Bounds on the spin states of ions of spin 1/2 and 1 joined by two ligands at 95°

The cluster has seven orbitals and 11 electrons, with model parameters in eV:
- ion A: orbital d₁ at ε = −1; U = 4
- ligands L and M: orbitals x and y at ε = −6; U = 4, J = 1.2
- ion B: orbitals d₁ and d₂ at ε = −3.8; U = 4, J = 0.6
Each atom has Σ εᵢnᵢ + U Σ nᵢ↑nᵢ↓, plus Kanamori's (U − 5J/2)nᵢnⱼ − 2J Sᵢ·Sⱼ + J(c†ᵢ↑c†ᵢ↓cⱼ↓cⱼ↑ + h.c.) for each pair of its orbitals. The hopping −t Σσ (c†ᵢσ cⱼσ + h.c.) has t = 0.88 for A(d₁)–L(x) and A(d₁)–M(x); t = −0.88 for B(d₁)–L(x) and B(d₁)–M(x); t = 0.81 for A(d₁)–L(y), B(d₁)–L(y), A(d₁)–M(y) and B(d₁)–M(y).

E(S) is this finite model's lowest energy with total spin S, measured from −30.4 eV, the rounded minimum without hopping. Which spin is lowest, and how much of the Hilbert space does a proof need?

Bounds are rounded outwards (lower ones down, upper ones up, after a tiny safety margin that can shift even round values). Differences and percentages come from the printed numbers.

Write n(s) for an atom with n electrons and spin s. The atomic multiplets used below are
- A: 0(0) at 0; 1(1/2) at −1; 2(0) at 2
- L and M: 2(1) at −11.6; 2(0) at −9.2 and −6.8; 3(1/2) at −12; 4(0) at −12
- B: 1(1/2) at −3.8; 2(1) at −5.4; 2(0) at −4.2; 3(1/2) at −2.4

Sort the states of spin S into classes by the multiplet on each atom, merging classes that differ by a symmetry of the bond pattern. If a state's parts have lengths xₖ, then ⟨H⟩ ≥ Σ fₖxₖ² − 2Σ τₖₗxₖxₗ, where fₖ is class k's atomic energy and τₖₗ, for l < k, is the norm of the hopping between two classes. So this comparison matrix's lowest eigenvalue bounds E(S) from below. H also conserves the parity of the electron count in each of {A(d₁), L(x), L(y), M(x), M(y), B(d₁)} and B(d₂), so each parity sector can have its own matrix, and E(S) is at least the least of their bounds. Numerically a lowest state lies in (even, odd) for S = 1/2 and 3/2. There the matrix has 11 classes for S = 1/2 and five classes for S = 3/2.

class | A L M B | f | τ to earlier rows, S = 1/2 | τ to earlier rows, S = 3/2 | x² at the bound, S = 3/2 | true weight
1 | 1(1/2) 4(0) 4(0) 2(1) | 0 | – | – | 0.655 | 0.695
2 | 1(1/2) 4(0) 4(0) 2(0) | 1.2 | – | no such state | – | –
3 | 1(1/2) 4(0) 3(1/2) 3(1/2) | 3 | 1.69 to 1, 1.69 to 2 | 1.69 to 1 | 0.151 | 0.139
4 | 2(0) 4(0) 3(1/2) 2(1) | 3 | 1.69 to 1 | 1.69 to 1 | 0.151 | 0.139
5 | 0(0) 4(0) 4(0) 3(1/2) | 4 | 2.39 to 3 | no such state | – | –
6 | 2(0) 4(0) 3(1/2) 2(0) | 4.2 | 1.69 to 2 | no such state | – | –
7 | 2(0) 4(0) 4(0) 1(1/2) | 4.6 | 2.07 to 4, 1.20 to 6 | no such state | – | –
8 | 2(0) 3(1/2) 3(1/2) 3(1/2) | 6 | 1.69 to 3, 1.46 to 4, 1.46 to 6 | 1.69 to 3, 1.69 to 4 | 0.030 | 0.014
9 | 2(0) 4(0) 2(1) 3(1/2) | 6.4 | 1.20 to 3, 0.598 to 4, 1.04 to 6 | 1.20 to 3, 1.20 to 4 | 0.013 | 0.013
10 | 2(0) 4(0) 2(0) 3(1/2) | 8.8 | 1.20 to 3, 1.04 to 4, 0.598 to 6 | no such state | – | –
11 | 2(0) 4(0) 2(0) 3(1/2) | 11.2 | 1.20 to 3, 1.04 to 4, 0.598 to 6 | no such state | – | –

With their entries unrounded, the matrices' lowest eigenvalues are at least −2.365 and −1.626. Next, keep all states below a cut in f. Alone they give an upper bound. Keeping their coupling to the rest, whose own block is replaced by floors from its comparison matrix, gives a lower bound. For S = 3/2 the cuts keep 1, 1, 13 and 31 of 35 states. The last row is a verified diagonalization, and the others took 0.2 s in all.

method | E(1/2) | E(3/2)
classes by charge alone | ≥ −2.814 | ≥ −1.727
classes by multiplet | ≥ −2.966 | ≥ −1.727
classes by multiplet and parity | ≥ −2.365 | ≥ −1.626
cut at 1 eV | [−2.365, 0.001] | [−1.626, 0.001]
cut at 3 eV | [−2.365, 0.001] | [−1.626, 0.001]
cut at 6 eV | [−1.502, −1.325] | [−1.515, −1.323]
cut at 10 eV | [−1.502, −1.501] | [−1.515, −1.514]
all states | [−1.5019, −1.5018] | [−1.5150, −1.5149]

For S = 3/2 the multiplet bound in the sector shown misses the last row's upper end by 0.1111 eV, or 7.3% of |E(3/2)|, which measures the gain from hopping. Making the true state's couplings between classes all negative changes nothing, so the slack comes from its parts not attaining the norms and floors. Finer classes needn't help: for S = 1/2, splitting the charge classes by multiplet lowers the bound. The ground state is a quartet, and the doublet is 13.0 to 13.2 meV higher. Given its upper bound, the rows down to the cut at 6 eV already exclude the other spin shown. Comparing the bounds by multiplet and parity with each other would wrongly favour S = 1/2.

With every hopping scaled, the bound by multiplet and parity and a numerical eigenvector give these brackets.

factor | E(1/2) | E(3/2) | width/|E(3/2)|
0.25 | [−0.1244, −0.1166] | [−0.1180, −0.1168] | 1.0%
0.5 | [−0.551, −0.441] | [−0.457, −0.443] | 3.2%
1.5 | [−5.027, −3.188] | [−3.158, −2.880] | 9.7%
2 | [−8.180, −5.424] | [−4.849, −4.379] | 11%